10 repelling beads joined by 14 springs

Classical beads a to j move in a plane. Each of the springs ab, bc, bg, bh, cd, ch, de, di, ef, ei, ej, fg, fi, gh has the energy r²/2, and each of the 45 pairs of beads adds 1/r², r being their distance. Springs can cross. Enclose the lowest energy E₀.

Bounds are rounded outwards (lower ones down, upper ones up), the best c down, and energies in other dimensions up. Unless stated otherwise, gaps come from the printed bounds.

For any w > 0, 1/r² ≥ m(w) − wr²/2 with m = √(2w), and equality at w = 2/r⁴. Giving each pair a weight w leaves Σ m(w) plus a quadratic form in the positions, with the matrix Ω = L − L(w), where L is the springs' graph Laplacian and L(w) that of the weights. So Ω ⪰ 0 proves E₀ ≥ Σ m(w).

Equal weights. The degrees are 1, 4, 3, 3, 4, 3, 3, 3, 3, 1, and det(λ − L) = λ(λ − 1)(λ − 2)(λ − 4)²(λ − 5)(λ² − 5λ + 2)(λ² − 7λ + 8). Its lowest nonzero root, 0.4384, must cover the eigenvalue 10w of L(w), so w = 0.04384 and E₀ ≥ 13.32.

Paths. There are 14, 16, 10, 4, 1 pairs at graph distances D = 1, 2, 3, 4, 5. Try w = c/D⁴. By Cauchy–Schwarz a pair's r² is at most D times the sum of r² along a shortest path, so it loads each spring there by c/D³, shared equally among such paths. The loads, divided by c, are
cd fg: 1 + 4/8 + 5/27 + 2/64 + (1/2)/125 = 1.7204
ab ej: 1 + 3/8 + 2/27 + 2/64 + 1/125 = 1.4883
bc bg de ef: 1 + (5/2)/8 + (5/2)/27 + (3/2)/64 + (1/2)/125 = 1.4325
ch di fi gh: 1 + (3/2)/8 + (3/2)/27 + (1/2)/64 = 1.2509
bh ei: 1 + 1/8 = 1.125
Loads up to 1 keep Ω ⪰ 0, so c ≈ 0.581. The unrounded c gives m ≈ 1.0782, 0.2695, 0.1198, 0.0674, 0.0431 and E₀ ≥ 20.91. Testing Ω directly allows c = 0.687, for 22.74.

Free weights. E is convex in the Gram matrix of the beads, so its minimum in 9 dimensions is easy to find, and its unrounded distances give the best w, here rounded down.
pairs | D | r | w | m | r in 2D
ab ej | 1 | 1.337 | 0.626 | 1.1189 | 1.32
bc bg de ef | 1 | 1.369 | 0.569 | 1.0668 | 1.59
bh ei | 1 | 1.171 | 1.06 | 1.4560 | 1.03
cd fg | 1 | 1.463 | 0.437 | 0.9349 | 1.55
ch di fi gh | 1 | 1.278 | 0.749 | 1.2239 | 1.12
ac ag dj fj | 2 | 2.528 | 0.0489 | 0.3127 | 2.69
ah ij | 2 | 2.348 | 0.0658 | 0.3628 | 2.35
bd bf ce eg | 2 | 2.573 | 0.0456 | 0.3020 | 2.91
cg df | 2 | 1.805 | 0.188 | 0.6132 | 2.24
ci dh fh gi | 2 | 2.382 | 0.0621 | 0.3524 | 2.00
ad af cj gj | 3 | 3.776 | 0.00983 | 0.1402 | 4.15
be | 3 | 3.346 | 0.0159 | 0.1783 | 3.81
bi eh | 3 | 3.086 | 0.022 | 0.2098 | 2.78
cf dg | 3 | 2.323 | 0.0686 | 0.3704 | 2.73
hi | 3 | 2.934 | 0.0269 | 0.2319 | 1.75
ae bj | 4 | 4.579 | 0.00455 | 0.0954 | 5.13
ai hj | 4 | 4.278 | 0.00597 | 0.1093 | 4.10
aj | 5 | 5.776 | 0.00179 | 0.0598 | 6.45
Ω has the diagonal 0.178, 1.042, 0.822, 0.822, 1.042, 0.822, 0.822, 0.197, 0.197, 0.178, and exact elimination finds only the positive pivots 0.178, 0.258, 0.391, 0.211, 0.467, 0.124, 0.008, 0.0009, 0.002. So E₀ ≥ 24.60. Weights of 14 digits (<0.01 s) give 24.62, and with the best of 150 descents in 2D,
24.62 ≤ E₀ ≤ 25.58.

Relative to the upper bound, the gap is 48% with equal weights, 18% with paths, 11% with the best c and 3.8% with free weights. The relaxed optimum spans 4 dimensions (numerically), with Σx² = 27.0, 3.26, 1.71, 1.57 along its principal axes. The trial has Σx² = 32.0, 5.01. Of the gap, from unrounded values, 3.1% is the quadratic form Ω, and the tangents lose 96.9%, led by the rows of bc (20.0%), ch (17.2%) and hi (14.2%). The best energies found in 1D (39.85) and in 3D (24.63) obey the same bound.